A particle in a polyiamond of 15 triangles

·· ▼A ▲B ·· ▲C ▼D
▼E ▲F ▼G ▲H ▼I ▲J
▲K ▼L ▲M ▼N ▲O ··

These equilateral triangles of side 1 are joined along their common edges. Bound the lowest eigenvalue λ₁ of the continuum −∇² with hard walls. Which corners limit the accuracy?

Bounds are rounded outwards (lower ones down, upper ones up), and the tabulated levels μ are rounded down. Gaps come from the printed bounds.

The area is 15√3/4, so Faber–Krahn gives λ₁ ≥ 2.797. Along the three lattice directions, chord lengths ℓ are at most (3, 3, 3) in G, H and N; (3, 3, 2) in F, I, L and M; (3, 3, 1) in B, K and O. Each chord costs at least π²/ℓ², |∇ψ|² is 2/3 of the three squared derivatives' sum, and no triangle, listed or not, has a smaller Σ1/ℓ² than the first, so λ₁ ≥ (2π²/3)(1/9 + 1/9 + 1/9) ≥ 2.193.

Crouzeix–Raviart functions are linear on each triangle and match only at edge midpoints. Their lowest level μ obeys μu = 16u − 4s, where s sums u over the other edges of an edge's two triangles. By Collatz–Wielandt, the largest s/u for any positive u on the 15 inner edges bounds μ from below:

edge | u | s | s/u ≤
AB | 19 | 61 | 3.211
BG | 61 | 19 + 83 + 95 = 197 | 3.230
CD | 13 | 40 | 3.077
CI | 40 | 13 + 79 + 37 = 129 | 3.225
EF | 46 | 83 + 66 = 149 | 3.240
FG | 83 | 61 + 46 + 66 + 95 = 268 | 3.229
FL | 66 | 46 + 83 + 36 + 49 = 214 | 3.243
GH | 95 | 61 + 83 + 79 + 84 = 307 | 3.232
HI | 79 | 40 + 95 + 84 + 37 = 256 | 3.241
HN | 84 | 95 + 79 + 55 + 43 = 272 | 3.239
IJ | 37 | 40 + 79 = 119 | 3.217
KL | 36 | 66 + 49 = 115 | 3.195
LM | 49 | 66 + 36 + 55 = 157 | 3.205
MN | 55 | 84 + 49 + 43 = 176 | 3.200
NO | 43 | 84 + 55 = 139 | 3.233

So μ ≥ 16 − 4×107/33 = 100/33, from FL. Liu's bound 1/λ₁ ≤ 1/μ + (0.1893h)² allows for what such functions miss on triangles of side h. With h = 1 it gives λ₁ ≥ 2.733. From above, take a continuous piecewise linear ψ with these values on the lattice with h = 1/2, where dots lie on the wall:

     ·   ·   ·       ·   ·   ·
       ·   2   ·   ·   1   ·
 ·   ·   ·   7   ·   3   ·
   ·   7  14  15   8   2   ·
     ·  14  19  14   ·   ·   ·
   ·   6  12  12   6   ·
 ·   ·   ·   ·   ·   ·   ·

With Σψ² = 1714 and Σψψ′ = 3641 over neighbouring pairs, λ₁ ≤ 32(5142 − 3641)/(5142 + 3641) ≤ 5.469. On finer meshes, the same two methods give:

h | edges | μ | lower | upper | gap/upper | time
1/2 | 75 | 3.948 | 3.813 | 5.456 | 30% | 7 ms
1/4 | 330 | 4.3043 | 4.263 | 4.847 | 12% | 10 ms
1/8 | 1380 | 4.4457 | 4.434 | 4.657 | 4.8% | 30 ms
1/16 | 5640 | 4.5029 | 4.500 | 4.589 | 1.9% | 0.2 s (also bounding λ₂ to λ₅)

The finest mesh also proves λ₂ ≥ ρ = 9.55. For a normalized trial state u of energy Λ < ρ and a field σ with div σ = −Λu, let η² = ∫|σ − ∇u|². Lehmann–Goerisch gives 1/λ₁ ≤ 1/Λ + ρη²/(Λ²(ρ − Λ)).

degree | triangles | η² | lower | upper Λ | gap/upper | time
2 | 60 | 0.16 | 4.36 | 4.66 | 6.4% | 9 ms
4 | 60 | 0.0416 | 4.491 | 4.570 | 1.7% | 10 ms
2 | 160, graded | 0.024 | 4.519 | 4.5655 | 1.0% | 10 ms
4 | 260, graded | 0.000197 | 4.54373 | 4.54411 | 0.0084% | 30 ms

At a corner of angle θ, ψ grows as r to the power 180°/θ. With degree 4 and no grading, the small triangles that touch singular corners hold these shares of η²:

corner shared by | angle | exponent | share
BCGHI | 300° | 3/5 | 36.3%
HIJNO | 300° | 3/5 | 30.9%
ABEFG | 300° | 3/5 | 27.6%
EFKL | 240° | 3/4 | 4.4%
CDIJ | 240° | 3/4 | 0.5%
the other two together | – | – | <0.1%

The rest of the mesh holds 0.3%.